Bosons with pair hopping on the kagome lattice at filling 1

Each site of the infinite kagome lattice (corner-sharing triangles) holds any number of bosons, n = b†b. A site has 4 neighbours.
H = −Σ_⟨ij⟩ K_ij + Σ u_i, with K_ij = b_i†b_j + (1/3)b_i†²b_j² + h.c. and u = 3n(n − 1).
Bound e, the lowest energy per site at mean density ⟨n⟩ = 1.

Bounds and percentage ranges are rounded outwards (lower ends down, upper ends up). Gaps and other percentages come from the printed numbers.

Anderson's bound writes H as a sum of overlapping cluster Hamiltonians h, each at least its lowest level. A chemical potential handles the density: replacing u by v = u + n shifts e by 1. Each h conserves N = Σ n, so small N can be diagonalized (levels at or near the minimum are rounded down, to certified floors). For the tail of large N, h is bounded by a sum of one-site floors, since K_ij ≤ κ_i + κ_j with κ = (2/3)n + (1/3)n².
A bond has h = −K₁₂ + ¼(v₁ + v₂). On |1, 1⟩, |2, 0⟩ (symmetrized) it is [1/2, −2; −2, 4/3]. For N = 0…4 the lowest levels are 0, −0.75, −1.1263, −1.069, −0.595. For whole n the floor is (5/12)n² − (7/6)n ≥ n − 2.75 on each end, so h ≥ N − 5.5, which is at least −0.5 from N = 5 on. So e ≥ −1 + 2 × (−1.1263) ≥ −3.253.

For the star of bonds around a site, let h be 0.56u + 0.53n at the centre, plus the mean of 0.44u + 1.02n − 2K over its 4 neighbours. For N = 0…8 the lowest levels are 0, −0.617, −0.974, −1.196, −1.305, −1.3058, −1.198, −0.982, −0.658, and none is below −0.227 from there to N = 11. For whole n the floor is (76/75)n² − (149/60)n ≥ 0.6n − 317/150 on the centre and (49/300)n² − (49/120)n ≥ 0.6n − 1.555 on each of 4 tips, so h ≥ 0.6N − 25/3, which is at least −1.1334 from N = 12 on. The stars add up to H with u replaced by u + 1.55n, so e ≥ −1.55 − 1.3058 ≥ −2.856.

Trial states bound e from above. The best Gutzwiller product of one-site states that was found has probabilities P(0), P(1), … ≈ 0.288, 0.476, 0.190, 0.040, 0.005, 0.001, <0.001, … with |⟨b⟩| = 0.98. From its unrounded amplitudes, on-site energy 2.088 and hopping −4.7 give e ≤ −2.612. Products of clusters of 2 sites, holding 1/4 of the bonds, give −2.621. Those of 3 sites, holding 1/2 of the bonds, give −2.637.

In the table, a cluster's bonds first have equal weights within a class, each with its share of its ends. Then each u, n and bond gets its own weight. The chemical potential is optimized for every entry. Sectors up to the listed N are certified one by one, on symmetric states, which hold the lowest level by Perron–Frobenius. A double star is a bond and every bond that touches it. A star's rim is the bonds among its tips. 'With all neighbours' adds every adjacent site, and all bonds among them. Gaps from the reweighted bounds to −2.637 are relative to T = 4.67, the size of the hopping energy in the cluster product.
clusters | sites | N ≤ | states in the largest sector | e ≥ (equal) | e ≥ (reweighted) | gap | seconds
bonds | 2 | 24 | 13 | −3.253 | −3.253 | 13% | 0.07
triangles | 3 | 8 | 10 | −3.027 | −3.027 | 8.4% | 0.04
stars | 5 | 13 | 194 | −2.860 | −2.856 | 4.7% | 0.3
stars with their rims | 5 | 13 | 386 | −2.874 | −2.856 | 4.7% | 0.6
double stars | 7 | 17 | 16597 | −2.805 | −2.797 | 3.4% | 7
bonds with all neighbours | 7 | 17 | 16597 | −2.822 | −2.797 | 3.4% | 6

Once averaged over the lattice's symmetries, a state has the same ⟨n⟩, ⟨u⟩ and ⟨K⟩ throughout each class, and reweighting exploits that. The optimum of the equally weighted double stars has these uncertified averages:
part | averages | its best share of the class's u or K
α: 2 sites of degree 4 | ⟨n⟩ = 1.00, ⟨u⟩ = 1.85 | 0.67
β: 1 site of degree 2 | ⟨n⟩ = 1.00, ⟨u⟩ = 1.82 | 0.12
γ: 4 sites of degree 1 | ⟨n⟩ = 1.00, ⟨u⟩ = 1.72 | 0.21
1 bond α–α | ⟨K⟩ = 2.29 | 0.27
2 bonds α–β | ⟨K⟩ = 2.32 | 0.24
4 bonds α–γ | ⟨K⟩ = 2.31 | 0.49
After reweighting, ⟨u⟩ = 1.83 on sites and ⟨K⟩ = 2.31 on bonds. Leaving the weights of n, of u or of the bonds unoptimized gives −2.797, −2.804 or −2.802. With all weights free, also making equivalent sites agree on every P(n) up to n = 4 adds nothing visible. At the reweighted optimum (−2.797) the 7-site cluster has N = 7, and P(n) ≈ 0.265, 0.506, 0.195, 0.031, 0.003, <0.001, … on a site of degree 4, against 0.283, 0.483, 0.191, 0.038, 0.005, <0.001, … in the cluster product. Thus −2.797 ≤ e ≤ −2.637, and the Gutzwiller bound is too high by 0.53% to 4.0% of T.

With the hopping scaled by s, using reweighted stars with their rims:
s | e ≥ | Gutzwiller e ≤ | its largest |⟨b⟩|
1/4 | −0.135 | 0.000 | 0
1/2 | −0.757 | −0.515 | 0.87
3/4 | −1.740 | −1.484 | 0.95
5/4 | −4.035 | −3.819 | 0.99
As e is concave in s, the true hopping energy at s = 1 is at least (−4.035 + 2.637)/0.25 = −5.592 and at most (−2.637 + 0.757)/0.5 = −3.76.